Forces and potentials from energy bounds for ¹Σ⁺ and ³Σ⁺ in two electrons on charges 1 and 3/4 at R = 2 bohr

Two electrons move in the continuum around fixed point charges: X(1) and X(2) are a distance R apart, where R = 2. In atomic units Ĥ = h₁ + h₂ + 1/r₁₂, with h = −∇²/2 − 1/r_X(1) − (3/4)/r_X(2). Energies omit the Coulomb energy among the centres, (3/4)/2 = 0.375. The point group is C∞v, of whose rotations about the z axis only multiples of 45° are used to sort the states. In each of the sectors ¹Σ⁺ (totally symmetric) and ³Σ⁺, the levels are E₀ ≤ E₁ ≤ …, with each multiplet counted once. What does an enclosure of E₀ prove about the exact state?

Bounds are rounded outwards (lower ones and ρ down, upper ones up), and the factor 2λ + 2c − s is rounded up. Relative widths come from the printed numbers.

Certified lower bounds on the levels of h include −0.9136 (1σ), −0.4895 (2σ), −0.2891 (3σ) and −0.1931 (4σ). Their sums bound the levels of Ĥ, as the repulsion is positive. Bazley's projection, 1/r₁₂ ≥ (Q r₁₂ Q)⁻¹ with Q spanned by the pairs of 41 orbitals, restores part of it:

sector | some low configurations without repulsion | Bazley's E₀ ≥ | Bazley's E₁ ≥
¹Σ⁺ | (1σ)² −1.8272, 1σ 2σ −1.4031, 1σ 3σ −1.2027 | −1.3011 | −0.9994
³Σ⁺ | 1σ 2σ −1.4031, 1σ 3σ −1.2027, 1σ 4σ −1.1067 | −1.0740 | −0.9972

A normalized ψ of K correlated Gaussians has λ = ⟨Ĥ⟩ and r = (Ĥ − λ)ψ. Even with half its kinetic energy, h is certified to stay above −1.42. So with T the electrons' kinetic energy and any s > 0, Ĥ + c ≥ (T + s)/2 for c = 2.84 + s/2. Given ρ ≤ E₁ and μ ≥ ⟨r|(Ĥ + c)⁻¹|r⟩, the weighted Temple inequality bounds λ − E₀ by ε = μ(ρ + c)/(ρ − λ). Where Bazley's bound on E₀ is closer, ε is the distance to that. The part χ of ψ orthogonal to the exact state lies above ρ and has ⟨χ|Ĥ − E₀|χ⟩ ≤ ε, so ‖χ‖² ≤ b = ε/(ρ − λ) and ⟨χ|T|χ⟩ ≤ τ = 2ε + (2λ + 2c − s)b. By hydrogen's inequality ⟨χ|1/r|χ⟩ ≤ ‖χ‖‖∇χ‖, its 1/r₁₂ is at most √(bτ), and its Σ1/r over both electrons twice that. For an operator A ≥ 0, √⟨A⟩ obeys the triangle inequality, so the exact mean lies between the two values (√⟨ψ|A|ψ⟩ ± √⟨χ|A|χ⟩)², once the larger is divided by 1 − b. Each step is rounded outwards, with μ covering the rounding of λ, and each ± has one more unit in its last digit for the rounding of the root before it.

¹Σ⁺ has ρ = −1, s = 1 and c = 3.34. Some smaller bases give:

K | λ | μ | ε | b | τ | √(T in ψ) ± √τ | exact T
32 | −1.28618 | 0.000405 | 0.00332 | 0.0117 | 0.0431 | 0.890 ± 0.209 | [0.46, 1.23]
64 | −1.286338 | 3.69×10⁻⁵ | 0.000302 | 0.00106 | 0.00391 | 0.8903 ± 0.0627 | [0.68, 0.91]
128 | −1.2863510 | 3.62×10⁻⁶ | 0.0000296 | 0.000104 | 0.000383 | 0.8903 ± 0.0197 | [0.757, 0.829]

At K = 256 (31 s), λ = −1.28635231 and μ = 3.37×10⁻⁷. Rounding up, ε = 0.00000276, b = 0.00000276/0.28635231 = 9.64×10⁻⁶, τ = 2·0.00000276 + 3.11·9.64×10⁻⁶ = 3.56×10⁻⁵ and √(bτ) = 1.86×10⁻⁵.

A | mean in ψ | its root ± √(bound in χ) | exact mean | relative width
T | 0.792691 | 0.89033 ± 0.00598 | [0.782, 0.804] | 2.8%
1/r₁₂ | 0.450923 | 0.67151 ± 0.00433 | [0.445, 0.457] | 2.7%
Σ1/r_X(1) | 1.568154 | 1.25226 ± 0.00611 | [1.552, 1.584] | 2.0%
Σ1/r_X(2) | 1.282417 | 1.13244 ± 0.00611 | [1.268, 1.297] | 2.3%

³Σ⁺ has ρ = −0.998, s = 1 and c = 3.34. Some smaller bases give:

K | λ | μ | ε | b | τ | √(T in ψ) ± √τ | exact T
32 | −1.0701 | 0.000870 | 0.0039 | 0.0541 | 0.200 | 0.932 ± 0.449 | [0.2, 2.1]
64 | −1.07050 | 9.17×10⁻⁵ | 0.00297 | 0.0410 | 0.152 | 0.932 ± 0.391 | [0.2, 1.9]
128 | −1.070538 | 7.68×10⁻⁶ | 0.000248 | 0.00342 | 0.0127 | 0.932 ± 0.114 | [0.66, 1.10]

At K = 256 (32 s), λ = −1.0705407 and μ = 1.30×10⁻⁶. Rounding up, ε = 0.0000420, b = 0.0000420/0.0725407 = 0.000579, τ = 2·0.0000420 + 3.54·0.000579 = 0.00214 and √(bτ) = 0.00112.

A | mean in ψ | its root ± √(bound in χ) | exact mean | relative width
T | 0.86850 | 0.9319 ± 0.0464 | [0.78, 0.96] | 21%
1/r₁₂ | 0.29349 | 0.5417 ± 0.0336 | [0.258, 0.332] | 25%
Σ1/r_X(1) | 1.36105 | 1.1666 ± 0.0475 | [1.25, 1.48] | 17%
Σ1/r_X(2) | 1.16197 | 1.0779 ± 0.0475 | [1.06, 1.27] | 18%

The total energy E is E₀ ∈ [λ − ε, λ] plus the centres' own 0.375. The virial theorem gives the force on a uniform stretch, −R dE/dR = E + ⟨T⟩:

state | E | E + ⟨T⟩ | dE/dR | the frame tends to
¹Σ⁺ | [−0.9114, −0.9113] | [−0.1294, −0.1073] | [0.053, 0.065] | shrink
³Σ⁺ | [−0.6956, −0.6955] | [0.0844, 0.2645] | [−0.133, −0.042] | expand

The exact means are ordered (with overlapping ones in braces) as follows.
T: {³Σ⁺, ¹Σ⁺}
1/r₁₂: ³Σ⁺ < ¹Σ⁺
Σ1/r_X(1): ³Σ⁺ < ¹Σ⁺
Σ1/r_X(2): {³Σ⁺, ¹Σ⁺}